Diffusion coefficient of an exclusion process with neighbour-dependent hopping

Each site of an infinite chain is empty (0) or holds a particle (1). Strings of adjacent sites change at these rates:
0100 ⇌ 0010: 4 both ways
0101 ⇌ 0011: 10 both ways
1100 ⇌ 1010: 10 both ways
1101 ⇌ 1011: 1 both ways
In equilibrium the sites are independent, and 0, 1 have probabilities 3/4, 1/4. Particles are conserved, so there is no gap: if nothing else is conserved, hydrodynamics predicts that a wave of small wave number k relaxes at the rate Dk². Bound the Green–Kubo coefficient D.

Bounds are rounded outwards (lower ones down, upper ones up). Percentages come from the printed bounds, and the one after “at least” is rounded down.

The density is 1/4, and the particle number's variance per site is χ = 3/16. By the Varadhan–Spohn formula, Dχ is the infimum of ΣPc(d + δG)². The sum is over the forward moves, of probability P, rate c and particle displacement d, and δG is the change in any weighted count G of local patterns. G = 0 gives Dχ ≤ (27/256)(4) + (9/256)(10) + (9/256)(10) + (3/256) = 291/256, so D ≤ 97/16.

Upper bounds. Let N count a pattern, with * for any site. Scaling one count optimally removes b²/A, where b = ΣPc·d·δG and A = ΣPc·δG². For G = N(1*11) − N(11*1), the flux Pc, in units of 1/65536, splits by (d, δG) as (1, −1): 18900, (1, 0): 50007, (1, 1): 5238, (1, 2): 351. The distinct gains from a pattern of up to 4 sites that contains no 0, alone or less its mirror image:
G | b | A | D ≤
N(1*11) | −405/4096 | 1629/8192 | 5.801
N(1*11) − N(11*1) | −405/2048 | 0.3897 | 5.528

Lower bounds. Take other reversible rates a, of either sign, on the same moves, such that forward minus backward rates in a window equal h(window less its last site) − h(window less its first). Then ΣPa·δG = 0 for every G, and Cauchy–Schwarz gives Dχ ≥ (ΣPad)²/Σ(Pa²/c).
With each rule padded to 4 sites, take a = 5 for 0100→0010, 4 for 0101→0011, 4 for 1100→1010, 3 for 1101→1011. Then h = 5[*1*] − [*11] + [1*1] − [11*], where brackets test a pattern. So Dχ ≥ (27/32)²/(4491/5120), and D ≥ 4.328.
With each rule padded to 6 sites, take a = 9 for 001000→000100, 12 for 001001→000101, 12 for 101000→100100, 15 for 101001→100101, 13 for 001010→000110, 7 for 001011→000111, 16 for 101010→100110, 10 for 101011→100111, 13 for 011000→010100, 16 for 011001→010101, 7 for 111000→110100, 10 for 111001→110101, 8 for 011010→010110, 2 for 011011→010111, 2 for 111010→110110, −4 for 111011→110111. Then h = 9[**1**] + 3[**1*1] + 4[**11*] − 9[**111] − 3[*1**1] − [*1*1*] + 9[*1*11] + 4[*11**] − 9[*111*] − 3[1**1*] + 3[1*1**] + 9[11*1*] − 9[111**]. So Dχ ≥ (519/256)²/(4.562), and D ≥ 4.805.

Optimizing over all patterns, or all such rates, within a window:
sites | independent choices of a | D ≥ | D ≤ | seconds
2 | – | – | 6.063 | <0.01
3 | – | – | 6.063 | <0.01
4 | 2 | 4.328 | 5.528 | <0.01
5 | – | – | 5.520 | 0.01
6 | 4 | 4.807 | 5.501 | 0.05
7 | – | – | 5.499 | 0.3
8 | 10 | 5.443 | 5.497 | 0.8
10 | 32 | 5.479 | – | 2

So 5.479 ≤ D ≤ 5.497, a width of 0.33% of the upper bound. The uncorrelated estimate G = 0 is too high by at least 10%. With the same rates at other densities (a on 8 sites, G on 7):
density | bound from G = 0 | D ≥ | D ≤
1/28 | 4.410 | 4.388 | 4.389
1/10 | 5.050 | 4.905 | 4.913
1/2 | 6.250 | 5.184 | 5.294
3/4 | 4.563 | 3.990 | 4.032